Sharing the field among bonds: the XYZ model in a field on an open chain of six sites

Each site has a spin ½ with Pauli matrices X, Y, Z, and a string is a product of these. Enclose the lowest eigenvalue E₀ of
  (a) H = 3X₁X₂ − Y₁Y₂ − 3X₂X₃ − Y₂Y₃ + 4X₃X₄ − Y₃Y₄ − Z₃Z₄ + 4X₄X₅ − Y₄Y₅ − 3X₅X₆ − 2Y₅Y₆ − Z₅Z₆ − Z₁ − 4Z₂ − 4Z₃ − 6Z₄ − 6Z₅ − Z₆
  (b) H = 2X₁X₂ − Y₁Y₂ + 2Z₁Z₂ + 2X₂X₃ − Y₂Y₃ + Z₂Z₃ − 4X₃X₄ + Z₃Z₄ + 2X₄X₅ − Y₄Y₅ + 2Z₄Z₅ + 2X₅X₆ − Y₅Y₆ + Z₅Z₆ − 4Z₁ − 4Z₂ − 8Z₃ − 4Z₄ − Z₅ − 8Z₆
  (c) H = −4X₁X₂ + Z₁Z₂ − 3X₂X₃ + Z₂Z₃ − 3X₃X₄ − 2Y₃Y₄ − 3X₄X₅ + Z₄Z₅ − 4X₅X₆ + Z₅Z₆ − 2Z₁ − 2Z₂ − 8Z₃ − 8Z₄ − 2Z₅ − 2Z₆

Bounds are rounded outwards (lower ones down, upper ones up). Percentages come from the rounded numbers as printed.

(a) Giving each term its own lowest eigenvalue, E₀ ≥ −47. On one bond, ZZ = q = ±1 is conserved, so YY = −qXX and the second Z is q times the first. That leaves two anticommuting strings, so xXX + yYY + zZZ with fields −b and −b′ has the lowest level qz − √((x − qy)² + (b + qb′)²), listed below for q = 1 and then −1. Each site's field may be divided among its bonds so as to raise the total. Split H into the left sides of
  3X₁X₂ − Y₁Y₂ − Z₁ − (5/2)Z₂ ≥ min(−√(4² + (7/2)²), −√(2² + (3/2)²)) = −√113/2
  −3X₂X₃ − Y₂Y₃ − (3/2)Z₂ − 2Z₃ ≥ min(−√(2² + (7/2)²), −√(4² + (1/2)²)) = −√65/2
  4X₃X₄ − Y₃Y₄ − Z₃Z₄ − 2Z₃ − 4Z₄ ≥ min(−1 − √(5² + 6²), 1 − √(3² + 2²)) = −1 − √61
  4X₄X₅ − Y₄Y₅ − 2Z₄ − 4Z₅ ≥ min(−√(5² + 6²), −√(3² + 2²)) = −√61
  −3X₅X₆ − 2Y₅Y₆ − Z₅Z₆ − 2Z₅ − Z₆ ≥ min(−1 − √(1² + 3²), 1 − √(5² + 1²)) = −1 − √10
So E₀ ≥ −2 − √10 − 2√61 − √65/2 − √113/2 ≥ −30.1290.

For an upper bound, take these blocks side by side (unnormalized, with Z = 1 on ↑):
  3|↑↑⟩ − |↓↓⟩ on sites 1 and 2, with ⟨Z₁⟩ = ⟨Z₂⟩ = 4/5, ⟨X₂⟩ = ⟨Y₂⟩ = 0, ⟨X₁X₂⟩ = −3/5, ⟨Y₁Y₂⟩ = 3/5
  5|↑↑↑⟩ − |↑↓↓⟩ − |↓↓↑⟩ on sites 3, 4 and 5, with ⟨X₃⟩ = ⟨Y₃⟩ = ⟨X₅⟩ = ⟨Y₅⟩ = 0, ⟨Z₃⟩ = ⟨Z₅⟩ = ⟨Z₃Z₄⟩ = 25/27, ⟨Z₄⟩ = 23/27, ⟨X₃X₄⟩ = ⟨X₄X₅⟩ = −10/27, ⟨Y₃Y₄⟩ = ⟨Y₄Y₅⟩ = 10/27
  |↑⟩ on site 6, with ⟨X₆⟩ = ⟨Y₆⟩ = 0, ⟨Z₆⟩ = 1
A term's mean is the product of its parts' means in the blocks. This gives ⟨H⟩ = 3·(−3/5) − 3/5 + 4·(−10/27) − 10/27 − 25/27 + 4·(−10/27) − 10/27 − 25/27 − 4/5 − 4·(4/5) − 4·(25/27) − 6·(23/27) − 6·(25/27) − 1 = −3689/135 ≤ −27.3259.

Hence −30.1290 ≤ E₀ ≤ −27.3259, a gap of 10% of the trial energy's depth below the spectrum's mean (at 0). Numerically (uncertified) E₀ ≈ −27.9689, so the lower bound has 77% of the slack.

(b) Term by term, E₀ ≥ −52. Split H into the left sides of
  2X₁X₂ − Y₁Y₂ + 2Z₁Z₂ − 4Z₁ − 2Z₂ ≥ min(2 − √(3² + 6²), −2 − √(1² + 2²)) = 2 − 3√5
  2X₂X₃ − Y₂Y₃ + Z₂Z₃ − 2Z₂ − 3Z₃ ≥ min(1 − √(3² + 5²), −1 − √(1² + 1²)) = 1 − √34
  −4X₃X₄ + Z₃Z₄ − 5Z₃ − 2Z₄ ≥ min(1 − √(4² + 7²), −1 − √(4² + 3²)) = 1 − √65
  2X₄X₅ − Y₄Y₅ + 2Z₄Z₅ − 2Z₄ − (1/2)Z₅ ≥ min(2 − √(3² + (5/2)²), −2 − √(1² + (3/2)²)) = −2 − √13/2
  2X₅X₆ − Y₅Y₆ + Z₅Z₆ − (1/2)Z₅ − 8Z₆ ≥ min(1 − √(3² + (17/2)²), −1 − √(1² + (15/2)²)) = −1 − √229/2
So E₀ ≥ 1 − 3√5 − √13/2 − √34 − √65 − √229/2 ≥ −28.9706.

For an upper bound, start from the state with Z₁ = Z₂ = Z₃ = Z₄ = Z₆ = 1, Z₅ = −1. With c = cos θ and s = sin θ, U = exp(iθG/2) has U†PU = cP + i·sPG if P anticommutes with G. Apply U in turn for
  G = Y₁X₂, c₁ = 12/13, s₁ = 5/13
  G = X₃Y₄, c₂ = 24/25, s₂ = −7/25
  G = Y₂X₃, c₃ = 24/25, s₃ = 7/25
Only products of the fixed strings have nonzero means in the starting state, so ⟨X₁X₂⟩ = −s₁c₃ = −24/65, ⟨Y₁Y₂⟩ = s₁ = 5/13, ⟨Z₁Z₂⟩ = ⟨Z₃Z₄⟩ = c₃ = 24/25, ⟨X₂X₃⟩ = −c₁s₃ = −84/325, ⟨Y₂Y₃⟩ = c₂s₃ = 168/625, ⟨Z₂Z₃⟩ = c₁c₂ = 288/325, ⟨X₃X₄⟩ = −s₂ = 7/25, ⟨X₄X₅⟩ = ⟨Y₄Y₅⟩ = ⟨X₅X₆⟩ = ⟨Y₅Y₆⟩ = 0, ⟨Z₄Z₅⟩ = −c₂ = −24/25, ⟨Z₅Z₆⟩ = ⟨Z₅⟩ = −1, ⟨Z₁⟩ = c₁ = 12/13, ⟨Z₂⟩ = c₁c₃ = 288/325, ⟨Z₃⟩ = c₂c₃ = 576/625, ⟨Z₄⟩ = c₂ = 24/25, ⟨Z₆⟩ = 1. This gives ⟨H⟩ = 2·(−24/65) − 5/13 + 2·(24/25) + 2·(−84/325) − 168/625 + 288/325 − 4·(7/25) + 24/25 + 2·(−24/25) − 1 − 4·(12/13) − 4·(288/325) − 8·(576/625) − 4·(24/25) + 1 − 8 ≤ −27.6323.

Hence −28.9706 ≤ E₀ ≤ −27.6323, a gap of 4.8% of the trial energy's depth below the spectrum's mean (at 0). Numerically E₀ ≈ −28.0000, so the lower bound has 73% of the slack.

(c) Term by term, E₀ ≥ −47. Split H into the left sides of
  −4X₁X₂ + Z₁Z₂ − 2Z₁ − Z₂ ≥ min(1 − √(4² + 3²), −1 − √(4² + 1²)) = −1 − √17
  −3X₂X₃ + Z₂Z₃ − Z₂ − (11/2)Z₃ ≥ min(1 − √(3² + (13/2)²), −1 − √(3² + (9/2)²)) = −1 − 3√13/2
  −3X₃X₄ − 2Y₃Y₄ − (5/2)Z₃ − (5/2)Z₄ ≥ min(−√(1² + 5²), −√(5² + 0²)) = −√26
  −3X₄X₅ + Z₄Z₅ − (11/2)Z₄ − Z₅ ≥ −1 − 3√13/2
  −4X₅X₆ + Z₅Z₆ − Z₅ − 2Z₆ ≥ −1 − √17
So E₀ ≥ −4 − 3√13 − 2√17 − √26 ≥ −28.1619.

For an upper bound, take these blocks side by side:
  |↑↑↓⟩ + 6|↑↓↑⟩ + 5|↓↑↑⟩ + |↓↓↓⟩ on sites 1, 2 and 3, with ⟨Z₁⟩ = 11/63, ⟨Z₂⟩ = ⟨Z₂Z₃⟩ = −11/63, ⟨X₃⟩ = ⟨Y₃⟩ = 0, ⟨Z₃⟩ = 59/63, ⟨X₁X₂⟩ = 62/63, ⟨Z₁Z₂⟩ = −59/63, ⟨X₂X₃⟩ = 22/63
  5|↑↑↓⟩ + 6|↑↓↑⟩ + |↓↑↑⟩ + |↓↓↓⟩ on sites 4, 5 and 6, with ⟨X₄⟩ = ⟨Y₄⟩ = 0, ⟨Z₄⟩ = 59/63, ⟨Z₅⟩ = ⟨Z₄Z₅⟩ = −11/63, ⟨Z₆⟩ = 11/63, ⟨X₄X₅⟩ = 22/63, ⟨X₅X₆⟩ = 62/63, ⟨Z₅Z₆⟩ = −59/63
This gives ⟨H⟩ = −4·(62/63) − 59/63 − 3·(22/63) − 11/63 − 3·(22/63) − 11/63 − 4·(62/63) − 59/63 − 2·(11/63) − 2·(−11/63) − 8·(59/63) − 8·(59/63) − 2·(−11/63) − 2·(11/63) = −1712/63 ≤ −27.1746.

Hence −28.1619 ≤ E₀ ≤ −27.1746, a gap of 3.6% of the trial energy's depth below the spectrum's mean (at 0). Numerically E₀ ≈ −27.4922, so the lower bound has 68% of the slack.